Moment hierarchy for the spin-1/2 XXZ model on a bond-depleted body-centred cubic lattice, J = (1, 1, 1, 1), Δ = −0.25

Spins 1/2 with Pauli matrices X, Y, Z sit on an infinite body-centred cubic lattice with 1/5 of its bonds removed. Its 3D cell has five sites (A1, A2, B1, B2, C), and B1(1,1,0) is B1 shifted by (1,1,0) cells. Each cell's 16 bonds form four symmetry classes:
class 1, J₁ = 1: A1–B1, A1–B1(1,1,0), A2–B2, A2–B2(1,−1,0) (making chains)
class 2, J₂ = 1: A1–A2, A1–A2(−1,0,0), A1–A2(0,1,0), A1–A2(−1,1,0) (making sheets)
class 3, J₃ = 1: A1–B1(1,0,0), A1–B1(0,1,0), A2–B2(1,0,0), A2–B2(0,−1,0) (making chains)
class 4, J₄ = 1: B1–C, B1–C(1,1,0), B2–C(1,0,1), B2–C(0,1,1) (making sheets)
H = Σ J (XᵢXⱼ + YᵢYⱼ + Δ ZᵢZⱼ) counts each bond once, with Δ = −0.25. Bound the ground-state energy per site, e.

Bounds and proved ranges are rounded outwards (lower ends down, upper ends up). Gaps and percentages come from the printed numbers.

Let t₁, t₂, t₃, t₄ be the means of ⟨XX + YY⟩ over each class and z₁, z₂, z₃, z₄ those of ⟨ZZ⟩ over each class. Then e = 0.8 t₁ + 0.8 t₂ + 0.8 t₃ + 0.8 t₄ − 0.2 z₁ − 0.2 z₂ − 0.2 z₃ − 0.2 z₄. Averaged over spin rotations about z, a bond has ⟨XX⟩ = ⟨YY⟩ = t/2. One bond splits into blocks with ZZ = −1 and 1, with levels −1.75, 2.25, −0.25. Term by term, e ≥ −(16/5) × 1.75 = −5.6000.

Any state bounds e from above. These repeat a unit along the given cell vectors, perhaps with commuting or disjoint gates on top, so that interval arithmetic can evaluate them on the infinite lattice.
optimized unit | repeated by | e ≤
ten unentangled spins | (1,1,−2) (1,0,0) (0,1,0) | −3.2 + 10⁻⁶
ten spins with 32 commuting gates exp(−iθSᶻSᶻ), one a bond, in local axes | (1,1,−2) (1,0,0) (0,1,0) | −3.2804
one 11-site and one 9-site cluster | (1,1,0) (1,1,−2) (1,−1,0) | −3.2354
two 10-site clusters joined by four 4-site and two 2-site gates | (1,1,−2) (1,0,0) (0,2,0) | −3.2607

The matrix ⟨P†Q⟩ over any list of operators is positive semidefinite in every state. A ground state averaged over symmetries keeps its energy, so entries can be equated under translations and 8 point operations, and many vanish or coincide by spin symmetries and time reversal. Optimizing over the remaining entries, or moments, is a semidefinite program, whose dual certificate is verified in interval arithmetic. Lists are centred on A1, B1 and C, with 1 included, and reach is the sum of an operator's sites' distances from the centre, in bonds. For example, with A1, B1, A2, B1(1,0,0) as sites 0 to 3, the matrix's real part includes
P \ Q | X₀ | X₁ | X₂ | iZ₀Y₂ | iZ₀Y₃
X₀ | 1 | (1/2)t₁ | (1/2)t₂ | (1/2)t₂ | (1/2)t₃
X₁ | (1/2)t₁ | 1 | ⟨X₁X₂⟩ | 0 | 0
X₂ | (1/2)t₂ | ⟨X₁X₂⟩ | 1 | −z₂ | 0
iZ₀Y₂ | (1/2)t₂ | 0 | −z₂ | 1 | ⟨Y₂Y₃⟩
iZ₀Y₃ | (1/2)t₃ | 0 | 0 | ⟨Y₂Y₃⟩ | 1

rung | operators added (how many at each centre) | moments | e ≥ | relative gap to −3.2804 | seconds
1 | X, Y, Z to reach 1 (27+21+15); H's own bond strings to reach 1 (24+18+12) | 38 | −3.5576 | 8.5% | <0.1
2 | X, Y, Z to reach 2 (99+84+69); H's own bond strings to reach 3 (168+120+72) | 1351 | −3.5575 | 8.4% | 2
3 | other Pauli strings on bonds to reach 1 (48+36+24) | 1351 | −3.4300 | 4.6% | 2
4 | X, Y, Z to reach 4 (519+519+519); other Pauli strings on bonds to reach 3 (336+240+144) | 3530 | −3.3545 | 2.3% | 25

Starting from rung 3's −3.4300, each group of operators is either dropped or extended by one shell, and the extensions' gains were used to choose rung 4:
operators | e ≥ if dropped | next reach (how many) | moments | e ≥ if extended
X, Y, Z | −3.5575 | 3 (249+240+225) | 1641 | −3.3792
H's own bond strings | −3.4300 | not run | – | –
other Pauli strings on bonds | −3.5575 | 3 (336+240+144) | 2736 | −3.3800
Of the extensions that were run, that of X, Y, Z gains most, 0.0508 or 34% of that rung's gap.

Rung 4 raises the −5.6000 found by hand to −3.3545, with a separate certificate that isn't printed. So −3.3545 ≤ e ≤ −3.2804, which is 0.0804 to 0.1545 below the unentangled state's −3.2. Quantum Monte Carlo on 1280 sites at temperature 1/10 gives an uncertified −3.2971 ± 0.0012, 77% of the way from the lower bound to the upper. Minimizing and maximizing a mean under rung 3 and e ≤ −3.2804 bounds it too.
symmetry-averaged mean | rung 4, uncertified | best trial state | proved range
t₁ | −1.066 | −1.036 | −1.239 to −0.831
t₂ | −1.052 | −1.029 | −1.156 to −0.813
t₃ | −1.068 | −1.036 | not run
t₄ | −1.109 | −1.066 | not run
z₁ | −0.094 | −0.061 | not run
z₂ | −0.078 | −0.052 | not run
z₃ | −0.096 | −0.061 | not run
z₄ | −0.139 | −0.090 | −0.346 to 0.093
XX on A1–B2 (2 steps) | 0.506 | not run | 0.280 to 0.677
XX on A1–A1(1,0,0) (2 steps) | 0.508 | not run | 0.326 to 0.655
XX on A1–A2(1,0,0) (3 steps) | −0.493 | not run | −0.678 to −0.211
XX on A1–B1(−1,0,0) (3 steps) | −0.492 | not run | not run
XX on A1–C(2,0,0) (4 steps) | 0.490 | not run | not run

At other values of Δ, rung 3 and a state with commuting gates, its repeating unit and angles chosen afresh for each row, give these bounds, beside some of the rung's uncertified means:
Δ | e ≥ | e ≤ | relative gap | z₁ | z₂ | z₃ | z₄ | XX on A1–B2
−0.85 | −3.2352 | −3.2032 | 1.0% | −0.07 | −0.07 | −0.07 | −0.10 | 0.53
−0.65 | −3.2904 | −3.2177 | 2.3% | −0.08 | −0.08 | −0.09 | −0.13 | 0.52
−0.45 | −3.3551 | −3.2435 | 3.4% | −0.10 | −0.09 | −0.10 | −0.15 | 0.52
−0.05 | −3.5124 | −3.3279 | 5.5% | −0.12 | −0.11 | −0.12 | −0.19 | 0.51
0.15 | −3.6005 | −3.3854 | 6.4% | −0.13 | −0.11 | −0.13 | −0.20 | 0.51
0.55 | −3.8042 | −3.5281 | 7.8% | −0.17 | −0.15 | −0.17 | −0.23 | 0.48